Band minimum with Rashba spin–orbit coupling, in a rectangular lattice with plane group p2mm

A spin-½ particle in the infinite plane has H = p² + 0.6 p₁σy − 0.6 p₂σx + V, where p₁ and p₂ are the components of −i∇ along ∇x and across it (on the side of ∇y), and

V = C₁ − 0.8 C₂ + 0.8 C₃
C₁ = cos y
C₂ = cos x cos y
C₃ = cos 2x

The coordinates are the phases bᵢ·r of the cell's reciprocal basis, so ∇² = ∂x² + 2∂y², with energies in units of ħ²b₁²/2m. Reciprocal vectors G = (h, j) have integer entries, and |G|² = h² + 2j². Bound its least energy E₁ over all Bloch vectors.

Bounds are rounded outwards (lower ones down, upper ones up), and squared distances are rounded up. Percentages come from the printed numbers.

Term by term V ≥ −(1×1 + 0.8×1 + 0.8×1) = −2.6, and subdividing the cell proves V ≥ v = −1.91. First bound E₀, the least energy of p² + V, whose eigenfunction is positive and so fully symmetric.

function | t = p² | mean square
f₁ = 1 | 0 | 1
f₂ = cos x | 1 | 1/2
f₃ = cos y | 2 | 1/2
f₄ = cos x cos y | 3 | 1/4
f₅ = cos 2x | 4 | 1/2
f₆ = cos 2x cos y | 6 | 1/4
f₇ = cos 2y | 8 | 1/2
f₈ = cos x cos 2y | 9 | 1/4

C₁f₁ = f₃
C₂f₁ = f₄
C₃f₁ = f₅
Vf₁ = f₃ − 0.8 f₄ + 0.8 f₅
C₁f₃ = (1/2) f₁ + (1/2) f₇
C₂f₃ = (1/2) f₂ + (1/2) f₈
C₃f₃ = f₆
Vf₃ = 0.5 f₁ − 0.4 f₂ + 0.8 f₆ + 0.5 f₇ − 0.4 f₈

Orthogonal to f₁ and f₃, p² + V ≥ t + v ≥ 1 − 1.91 = −0.91. So E = −0.982 is a lower bound if the Schur complement of p² + V − E on f₁ and f₃ is nonnegative. Each other function lowers that by at most the product of its couplings over t + v − E, which leaves [[a, b], [b, c]], with
a = 0.982 − 0.16/2.072 − 0.32/3.072 ≥ 0.8006
c = 1.491 − 0.08/0.072 − 0.16/5.072 − 0.125/7.072 − 0.04/8.072 ≥ 0.3257
b = 0.5
As a > 0 and ac ≥ b², E₀ ≥ −0.982. From above, f₁ + u f₃ has energy (u + u²)/(1 + 0.5 u²), and u = −0.45 gives E₀ ≤ −0.224. More functions give −0.3605 ≤ E₀ ≤ −0.3604.

Without V the least energy is min [p² − 0.6 |p|] = −0.09, so E₁ ≥ −2.000. Multiplying the minimizing spinor plane wave by that eigenfunction gives E₁ ≤ E₀ − 0.09 ≤ −0.450. Completing squares, H = (p₁ + 0.3σy)² + (p₂ − 0.3σx)² − 0.18 + V. A gauge field, even a matrix one, can't bring the kinetic energy below that of the spinor's modulus, so this diamagnetic inequality gives E₁ ≥ E₀ − 0.18 ≥ −0.541. Or give a share s of p² to the spin terms and the rest to V, and add the two parts' least energies. These rows include the best of s = 0.1, 0.2, …, 0.9:

s | spin part ≥ | lattice part ≥ | E₁ ≥
0.2 | −0.450 | −0.437 | −0.887
0.4 | −0.225 | −0.546 | −0.771
0.6 | −0.150 | −0.711 | −0.861

V's symmetries, with the spin turned to match, and time reversal leave 1/4 of the zone, a quadrilateral with corners Γ = (0, 0), X = (1/2, 0), Y = (0, 1/2) and S = (1/2, 1/2). Keep 130 spinor waves, and use H ≥ p² − 0.6 |p| − 1.91 on the rest, with |p| ≥ |G| − max |k|, in a Schur complement at energy 0.8, to get a lower matrix. Cut the domain into cells, and let μ be the lower matrix's least eigenvalue at k, which is at most the lowest band there. For any point c, μ − |k − c|² is concave in k, so its least value at the corners bounds the whole cell. With rounded entries, eight triangles give E₁ ≥ −0.513:

corners | μ there | c | squared distance to c | least difference
Γ, (0, 1/4), (1/4, 1/4) | −0.421, −0.465, −0.473 | (0.14, 0.17) | 0.078, 0.033, 0.025 | −0.499
Γ, (1/4, 0), (1/4, 1/4) | −0.421, −0.484, −0.473 | (0.25, 0.11) | 0.087, 0.025, 0.040 | −0.513
(0, 1/4), Y, (1/4, 1/4) | −0.465, −0.386, −0.473 | (0.14, 0.3) | 0.025, 0.100, 0.018 | −0.491
(1/4, 0), (3/8, 1/8), (1/4, 1/4) | −0.484, −0.476, −0.473 | (0.25, 0.11) | 0.025, 0.017, 0.040 | −0.513
(1/4, 0), X, (3/8, 1/8) | −0.484, −0.452, −0.476 | (0.31, 0.05) | 0.009, 0.042, 0.016 | −0.494
(1/4, 1/4), Y, S | −0.473, −0.386, −0.382 | (0.25, 0.35) | 0.020, 0.108, 0.108 | −0.494
(1/4, 1/4), X, (1/2, 1/4) | −0.473, −0.452, −0.441 | (0.36, 0.14) | 0.037, 0.059, 0.044 | −0.511
(1/4, 1/4), (1/2, 1/4), S | −0.473, −0.441, −0.382 | (0.31, 0.31) | 0.011, 0.044, 0.109 | −0.491

Ritz's value at about (0.293, 0.004), found by the bisection below, gives E₁ ≤ −0.484780. The slack is the distance to the best upper bound, as a share of E₀ − E₁ ≈ 0.124. Now bisect the worst cell repeatedly, each half keeping its parent's bound if that is better. Here the corner values and distances aren't rounded.

method | E₁ ≥ | slack | time
diamagnetic | −0.541 | 45% | –
sharing, s = 0.4 | −0.771 | 231% | –
two triangles | −0.592 | 86% | 27 ms
eight triangles | −0.510 | 20% | 0.2 s
30 triangles | −0.4866 | 1.5% | 0.6 s
120 triangles | −0.484791 | 0.0089% | 2.6 s

So −0.484791 ≤ E₁ ≤ −0.484780. At Γ the band is at least −0.421, so the minimum isn't there. The spin terms gain between 1.38 and 1.39 times what they do without V. At other couplings:

spin–orbit terms times | E₀ − E₁ | without V | a near-best k
0.5 | [0.031, 0.032] | 0.023 | (0.15, 0)
1 | [0.124, 0.125] | 0.090 | (0.29, 0.004)
1.5 | [0.282, 0.283] | 0.203 | (0.40, 0.23)